Two unequal rooms joined by two doors

The hard box 0 < x < 7, 0 < y < 5 has a thin hard wall at x = 4, open for 1 < y < 2 and 3 < y < 4. Bound the lowest levels of the continuum −∇².

Bounds, including those on the lowest level's shift, are rounded outwards (lower ones down, upper ones up). Gaps, percentages and the shift come from the printed numbers.

Without the wall, the first levels are 74π²/1225 = 0.5962 and 149π²/1225 = 1.200. With the doors shut, the first is 41π²/400 = 1.011634. At energy E, the mode sin qy with q = mπ/5 has κ = √(q² − E), and with unit value at the wall and zero at both ends, its slope drops there by D = κ(coth 4κ + coth 3κ).

Weinstein's method lowers the levels by relaxing ψ = 0 on the wall to the single condition ∫gψ dy = 0. Take g = 2 on (0, 0.75), 9 on (0.75, 1), 12 on (2, 2.25), 6 on (2.25, 2.75), 12 on (2.75, 3), 9 on (4, 4.25) and 2 on (4.25, 5), so that G = ∫g sin qy dy = [2 + 7 cos(3q/4) − 9 cos(q) + 12 cos(2q) − 6 cos(9q/4) + 6 cos(11q/4) − 12 cos(3q) + 9 cos(4q) − 7 cos(17q/4) − 2 cos(5q)]/q. At E = 0.966:

m | κ | D | G | G²/D ≤
1 | 0.75579i | −6.984 | 11.859 | −20.13
3 | 1.6084 | 3.217 | −1.176 | 0.43
5 | 2.984 | 5.968 | 8.790 | 12.95
7 | 4.287 | 8.574 | −2.953 | 1.02
9 | 5.569 | 11.14 | −3.7762 | 1.29
11 | 6.841 | 13.68 | 2.179 | 0.35
13 | 8.109 | 16.22 | −0.823 | 0.05
15 | 9.373 | 18.75 | 6.831 | 2.49
17 | 10.636 | 21.27 | −1.638 | 0.13
19 | 11.90 | 23.80 | −1.151 | 0.06

The modes that the table skips have G = 0. The later terms add at most 0.92, for a total of at most −0.44. A negative total means that the constraint removes the one level below E, so λ₁ ≥ 0.966. From above, let ψ solve −∇²ψ = Eψ in each room. Across the doors it is piecewise linear, with 0 at the ends and 1 at 1.5 and 1 at 3.5. Its transform is F = [−2 sin(q) + 4 sin(3q/2) − 2 sin(2q) − 2 sin(3q) + 4 sin(7q/2) − 2 sin(4q)]/q². At E = 0.986:

m | κ | D | F | F²D ≤
1 | 0.768906i | −12.335 | 0.8024 | −7.941
3 | 1.6022 | 3.205 | 0.287 | 0.264
5 | 2.9805 | 5.961 | −0.8106 | 3.917
7 | 4.2847 | 8.569 | 0.2029 | 0.353
9 | 5.567 | 11.13 | 0.395 | 1.737
11 | 6.840 | 13.68 | −0.2643 | 0.956
13 | 8.108 | 16.22 | −0.059 | 0.057
15 | 9.372 | 18.74 | 0.0901 | 0.153
17 | 10.635 | 21.27 | −0.009 | 0.002
19 | 11.897 | 23.79 | −0.002 | 0.001

The modes that the table skips have F = 0. The later terms add at most 0.210, for a total of at most −0.291. This has the sign of ∫|∇ψ|² − Eψ², so λ₁ ≤ 0.986. With several functions of each kind the sums become matrices, whose negative eigenvalues count the levels. The first row below starts afresh, with a constant g on each piece of wall and a single hat function in each door, and later rows subdivide these, most finely near the wall's tips.

functions g, ψ | λ₁ | λ₂ | λ₃ | λ₄ | λ₁'s gap/shift | time
3, 2 | 0.955 to 0.985 | 1.386 to 1.435 | 2.03 to 2.16 | 2.47 to 2.60 | 77% | 0.2 s
10, 6 | 0.967 to 0.979 | 1.405 to 1.424 | 2.123 to 2.144 | 2.549 to 2.577 | 31% | 0.2 s
20, 14 | 0.9714 to 0.9742 | 1.411 to 1.416 | 2.131 to 2.136 | 2.559 to 2.567 | 7.2% | 0.3 s
44, 34 | 0.97264 to 0.97286 | 1.413 to 1.414 | 2.133 to 2.134 | 2.562 to 2.564 | 0.57% | 0.5 s

The shift of λ₁ from the shut room is 0.03877 to 0.03900, and the table divides by the first. That is 9.3% of what removing the wall would give, with 40% of it open.